The fourth gap of the optical superlattice −6 cos 4x + 12 cos 6x

An atom on the infinite line has H = −d²/dx² + V with V = −6 cos 4x + 12 cos 6x, of period π, in recoil units. Bound the gap between bands 4 and 5.

Bounds are rounded outwards (lower ones down, upper ones up). Percentages, and bounds on the gap for this V, come from the printed numbers.

V is even, so by Floquet theory gap n lies between the levels aₙ and bₙ that grow out of cos nx and sin nx. Here they are a₄ and b₄, of period π. Adding the amplitudes gives V ≥ v = −18.

a₄ is the third level among 1, cos 2x, cos 4x, …, where
V × 1 = −6 cos 4x + 12 cos 6x
V cos 2x = −3 cos 2x + 6 cos 4x − 3 cos 6x + 6 cos 8x
V cos 4x = −3 + 6 cos 2x − 3 cos 8x + 6 cos 10x
V cos 6x = 6 − 3 cos 2x − 3 cos 10x + 6 cos 12x
V cos 8x = 6 cos 2x − 3 cos 4x − 3 cos 12x + 6 cos 14x
Twice the mean of f(H − E)g, for f and g up to cos 8x, is the matrix

  [−2E, 0, −6, 12, 0]
  [0, 1 − E, 6, −3, 6]
  [−6, 6, 16 − E, 0, −3]
  [12, −3, 0, 36 − E, 0]
  [0, 6, −3, 0, 64 − E]

At E = 18.59 its pivots in Gaussian elimination (exact in sign) are −37.2, −17.6, 0.425, 1.18 and −4.65. As three are negative, min–max gives a₄ < 18.59. On the omitted waves H − E ≥ q² + v − E, where q ≥ 10 is the wave number. So the Schur complement is at least the matrix minus Σ uuᵀ/(q² + v − E), with u each wave's column of couplings. For the lower bound take E = 18.15:

omitted | u | denominator
cos 10x | (0, 0, 6, −3, 0) | 100 − 18 − 18.15 = 63.85
cos 12x | (0, 0, 0, 6, −3) | 144 − 18 − 18.15 = 107.85
cos 14x | (0, 0, 0, 0, 6) | 196 − 18 − 18.15 = 159.85

The entries that change are
(3, 3): −2.15 − 36/63.85 ≈ −2.7138
(3, 4): 0 + 18/63.85 ≈ 0.2819
(4, 4): 17.85 − 9/63.85 − 36/107.85 ≈ 17.3752
(4, 5): 0 + 18/107.85 ≈ 0.1669
(5, 5): 45.85 − 9/107.85 − 36/159.85 ≈ 45.5413

The pivots become −36.3, −17.2, 0.377, 1.79 and 14.5. As only two are negative, a₄ ≥ 18.15.

b₄ is the second level among sin 2x, sin 4x, sin 6x, …, where
V sin 2x = 3 sin 2x − 6 sin 4x − 3 sin 6x + 6 sin 8x
V sin 4x = −6 sin 2x − 3 sin 8x + 6 sin 10x
V sin 6x = −3 sin 2x − 3 sin 10x + 6 sin 12x
V sin 8x = 6 sin 2x − 3 sin 4x − 3 sin 12x + 6 sin 14x
V sin 10x = 6 sin 4x − 3 sin 6x − 3 sin 14x + 6 sin 16x
Up to sin 10x the matrix is

  [7 − E, −6, −3, 6, 0]
  [−6, 16 − E, 0, −3, 6]
  [−3, 0, 36 − E, 0, −3]
  [6, −3, 0, 64 − E, 0]
  [0, 6, −3, 0, 100 − E]

At E = 17.92 its pivots are −10.9, 1.38, 16.9, 18.5 and −2.02. As two are negative, b₄ < 17.92. For the lower bound take E = 17.89:

omitted | u | denominator
sin 12x | (0, 0, 6, −3, 0) | 144 − 18 − 17.89 = 108.11
sin 14x | (0, 0, 0, 6, −3) | 196 − 18 − 17.89 = 160.11
sin 16x | (0, 0, 0, 0, 6) | 256 − 18 − 17.89 = 220.11

The entries that change are
(3, 3): 18.11 − 36/108.11 ≈ 17.777
(3, 4): 0 + 18/108.11 ≈ 0.166
(4, 4): 46.11 − 9/108.11 − 36/160.11 ≈ 45.802
(4, 5): 0 + 18/160.11 ≈ 0.112
(5, 5): 82.11 − 9/160.11 − 36/220.11 ≈ 81.890

The pivots become −10.9, 1.42, 16.7, 19.0 and 1.82. As only one is negative, b₄ ≥ 17.89.

So 0.23 ≤ a₄ − b₄ ≤ 0.7. With other numbers of waves in each sector:

waves | b₄ | a₄ | uncertainty/gap | time
3 | [17.4, 18.9] | [16.9, 19.0] | 1026% | 3 ms
4 | [17.79, 18.30] | [18.14, 18.61] | 279% | 7 ms
5 | [17.898, 17.911] | [18.15, 18.59] | 129% | 7 ms
6 | [17.8996, 17.9055] | [18.2502, 18.2556] | 3.2% | 2 ms
7 | [17.90017, 17.90105] | [18.2509, 18.2522] | 0.62% | 11 ms
8 | [17.900238, 17.900253] | [18.25097, 18.25160] | 0.18% | 7 ms
9 | [17.9002387, 17.9002425] | [18.2510249, 18.2510282] | 0.0020% | 6 ms
10 | [17.90023889, 17.90023920] | [18.25102510, 18.25102592] | 0.00032% | 7 ms

The gap therefore lies in [0.35078590, 0.35078703]. Against a₄ ≈ 18.2510, the upper bound from five waves, 18.5881, is 0.3371 too high and the lower one, 18.1580, is 0.0930 too low. Using the smallest denominator throughout would leave it 0.0958 too low. Aronszajn's projection of V − v on the same waves leaves it 0.0672 too low.

Perturbatively, a₄ − b₄ is about twice the amplitude for scattering from wave number −4 to 4. Keeping only forward steps:
−4 → 0 → 4: (−3)×(−3)/16 ≈ 0.563
Twice that is about 1.13, which is 3.22 times the true value.

Changing one amplitude:

amplitude of cos 6x | a₄ − b₄
−12 | [0.350, 0.351]
0 | [1.06, 1.07]
6 | [0.776, 0.777]
12 | [0.350, 0.351]
24 | [0.311, 0.312]
36 | [1.11, 1.12]